Confining the equilibrium size of ¹Σ⁺ in two electrons on charges 2 and 3/2

Two electrons move in the continuum around fixed point charges: X(1) and X(2) are a distance R apart. In atomic units Ĥ = h₁ + h₂ + 1/r₁₂ + C/R, with h = −∇²/2 − 2/r_X(1) − (3/2)/r_X(2). Here C/R is the centres' exact repulsion, so C is 3. The point group is C∞v, of whose rotations about the z axis only multiples of 45° are used to sort the states. E(R) is the lowest level in ¹Σ⁺ (totally symmetric). Where is its minimum?

Bounds are rounded outwards (lower ones down, upper ones up), and each chord's constant term comes from its rounded slope. Gaps and percentages come from the printed numbers, and the gaps are rounded up.

At each size, h is replaced by certified lower bounds on its levels, and 1/r₁₂ by the smaller (Q r₁₂ Q)⁻¹ on a set Q of orbital pairs. That is Bazley's lower bound on E, and it also gives a ρ below the next level. A normalized ψ of K correlated Gaussians gives the upper bound λ, with residual r = (Ĥ − λ)ψ. For a shift c that makes Ĥ + c positive, (Ĥ − E)(Ĥ − ρ)/(Ĥ + c) ≥ 0. This weighted form of Temple's inequality puts E within the gap μ(ρ + c)/(ρ − λ) of λ, for a certified μ ≥ ⟨r|(Ĥ + c)⁻¹|r⟩, rounded up far enough to cover the rounding of λ. An uncertified scan with a small basis locates the well and guides the choice of sizes. At R = 1.32, where ρ = −2.119 and c = 9.328:

K | λ | weighted gap
8 | −3.174 | 0.0533·7.209/1.055 ≤ 0.365
16 | −3.1933 | 0.0114·7.209/1.0743 ≤ 0.0765
32 | −3.19743 | 0.00148·7.209/1.07843 ≤ 0.00990
64 | −3.197941 | 0.000142·7.209/1.078941 ≤ 0.000949
128 | −3.1979908 | 8.89×10⁻⁶·7.209/1.0789908 ≤ 0.0000594
256 | −3.19799357 | 1.16×10⁻⁶·7.209/1.07899357 ≤ 0.00000776

The well's lowest upper bound is U = −3.19799357, at R = 1.32. Other sizes, each with its own c, can do with fewer Gaussians where they lie well above that:

R | Bazley | ρ | K | λ | weighted gap | best lower bound L | seconds
0.5 | −1.8853 | 0.494 | 8 | −1.796 | 0.0372·11.794/2.290 ≤ 0.192 | −1.8853 | 3.7
0.92 | −3.1382 | −1.500 | 32 | −3.07475 | 0.00134·8.04/1.57475 ≤ 0.00685 | −3.08160 | 6.3
1.15 | −3.2448 | −1.915 | 64 | −3.183256 | 0.000122·7.477/1.268256 ≤ 0.000720 | −3.183976 | 6.3
1.25 | −3.2533 | −2.041 | 128 | −3.1958864 | 8.86×10⁻⁶·7.359/1.1548864 ≤ 0.0000565 | −3.1959429 | 11
1.29 | −3.2518 | −2.087 | 256 | −3.19763728 | 9.76×10⁻⁷·7.388/1.11063728 ≤ 0.00000650 | −3.19764378 | 27
1.307 | −3.2515 | −2.105 | 256 | −3.19793131 | 1.17×10⁻⁶·7.2/1.09293131 ≤ 0.00000771 | −3.19793902 | 29
1.3135 | −3.2514 | −2.112 | 256 | −3.19797942 | 1.24×10⁻⁶·7.205/1.08597942 ≤ 0.00000823 | −3.19798765 | 28
1.32 | −3.2513 | −2.119 | 256 | −3.19799357 | 1.16×10⁻⁶·7.209/1.07899357 ≤ 0.00000776 | −3.19800133 | 25
1.3255 | −3.2511 | −2.125 | 256 | −3.19797972 | 1.06×10⁻⁶·7.212/1.07297972 ≤ 0.00000713 | −3.19798685 | 27
1.332 | −3.2516 | −2.132 | 256 | −3.19793356 | 1.17×10⁻⁶·7.216/1.06593356 ≤ 0.00000793 | −3.19794149 | 25
1.35 | −3.2503 | −2.150 | 256 | −3.19764533 | 1.22×10⁻⁶·7.228/1.04764533 ≤ 0.00000842 | −3.19765375 | 30
1.39 | −3.2477 | −2.189 | 128 | −3.1962357 | 9.52×10⁻⁶·7.253/1.0072357 ≤ 0.0000686 | −3.1963043 | 13
1.49 | −3.2384 | −2.278 | 128 | −3.1890820 | 9.20×10⁻⁶·7.109/0.9110820 ≤ 0.0000718 | −3.1891538 | 11
1.72 | −3.2072 | −2.445 | 64 | −3.16161 | 0.000158·7.011/0.71661 ≤ 0.00155 | −3.16316 | 7.2
2.25 | −3.1334 | −2.703 | 64 | −3.09058 | 0.000155·6.964/0.38758 ≤ 0.00279 | −3.09337 | 4.7
3.3 | −3.0431 | −2.918 | 64 | −3.01301 | 0.000129·7.173/0.09501 ≤ 0.00974 | −3.02275 | 5.9
3.45 | −3.0368 | −2.934 | 64 | −3.0095 | 0.000109·7.197/0.0755 ≤ 0.0104 | −3.0199 | 5.8
3.7 | −3.0288 | −2.954 | 128 | −3.007254 | 6.10×10⁻⁶·7.236/0.053254 ≤ 0.000829 | −3.008083 | 9.6
4 | −3.0227 | −2.969 | 16 | −3.004 | 0.0103·7.281/0.035 ≤ 2.143 | −3.0227 | 3.8
5 | −3.0317 | −2.991 | 16 | −3.0243 | 0.00444·7.409/0.0333 ≤ 0.9879 | −3.0317 | 4.8

Scaling lengths by R turns R²Ĥ into a kinetic energy plus R times a fixed potential, so R²E is concave and lies above its chords. Between sizes a and b, R²(E − U) is therefore at least its own chord less |U|(R − a)(b − R). Give each size with L > U the reach w = R√((L − U)/|U|), rounded down. By Cauchy–Schwarz, E stays above U between two sizes whose reaches add up to more than the step between them:

R | L − U | w | w + next w, against the step
0.5 | 1.31269357 | 0.32 | 0.495 > 0.42
0.92 | 0.11639357 | 0.175 | 0.2511 > 0.23
1.15 | 0.01401757 | 0.0761 | 0.1077 > 0.1
1.25 | 0.00205067 | 0.0316 | 0.045 > 0.04
1.29 | 0.00034979 | 0.0134 | 0.01879 > 0.017
1.307 | 0.00005455 | 0.00539 | 0.00717 > 0.0065
1.3135 | 0.00000592 | 0.00178 | —
1.32 | −0.00000776 | no reach | —
1.3255 | 0.00000672 | 0.00192 | 0.00729 > 0.0065
1.332 | 0.00005208 | 0.00537 | 0.01927 > 0.018
1.35 | 0.00033982 | 0.0139 | 0.0458 > 0.04
1.39 | 0.00168927 | 0.0319 | 0.1102 > 0.1
1.49 | 0.00883977 | 0.0783 | 0.2573 > 0.23
1.72 | 0.03483357 | 0.179 | 0.585 > 0.53
2.25 | 0.10462357 | 0.406 | 1.178 > 1.05
3.3 | 0.17524357 | 0.772 | 1.586 > 0.15
3.45 | 0.17809357 | 0.814 | 1.715 > 0.25
3.7 | 0.18991057 | 0.901 | 1.837 > 0.3
4 | 0.17529357 | 0.936 | 2.076 > 1
5 | 0.16629357 | 1.14 | —

For small R, uniting the centres and dropping the electrons' repulsion (1s², charge 7/2) gives E ≥ −12.25 + 3/R, which is at least −2.25 up to R = 0.3. Its reach there is 0.163, and 0.483 > 0.2 joins it to R = 0.5. Over R ≤ 5, then, E is lowest between R = 1.3135 and 1.3255 (±0.45%), which proves a local minimum. The chords there, rounded down to R²E ≥ 5.54955166 − 8.42556756R and 5.58930925 − 8.45568695R, keep E above −3.1980146 and −3.1980089, so that minimum is in [−3.1980146, −3.19799357]. E is at least −3.008083 at R = 3.7 and down to −3.0243 or less at 5, so a barrier separates the well from the latter size. Scaling a trial function of kinetic energy T from its own size a gives E(R) ≤ T(a/R)² + (λ − T)(a/R). That is weakest between R = 2.25 and 3.3, where T = 2.8218 and 2.9169, and keeps E below −2.932 all the way. So the barrier is between 0.18991057 and 0.2660146 high. The minimum is between 0.07299357 and 0.0730146 below separated centres with one 1s electron on a charge 2 and one 1s electron on a charge 3/2 (−2 − 9/8 = −3.125), a depth known to ±0.014%. Bazley's bounds alone first exceed U at R = 0.92 and 2.25, going outwards.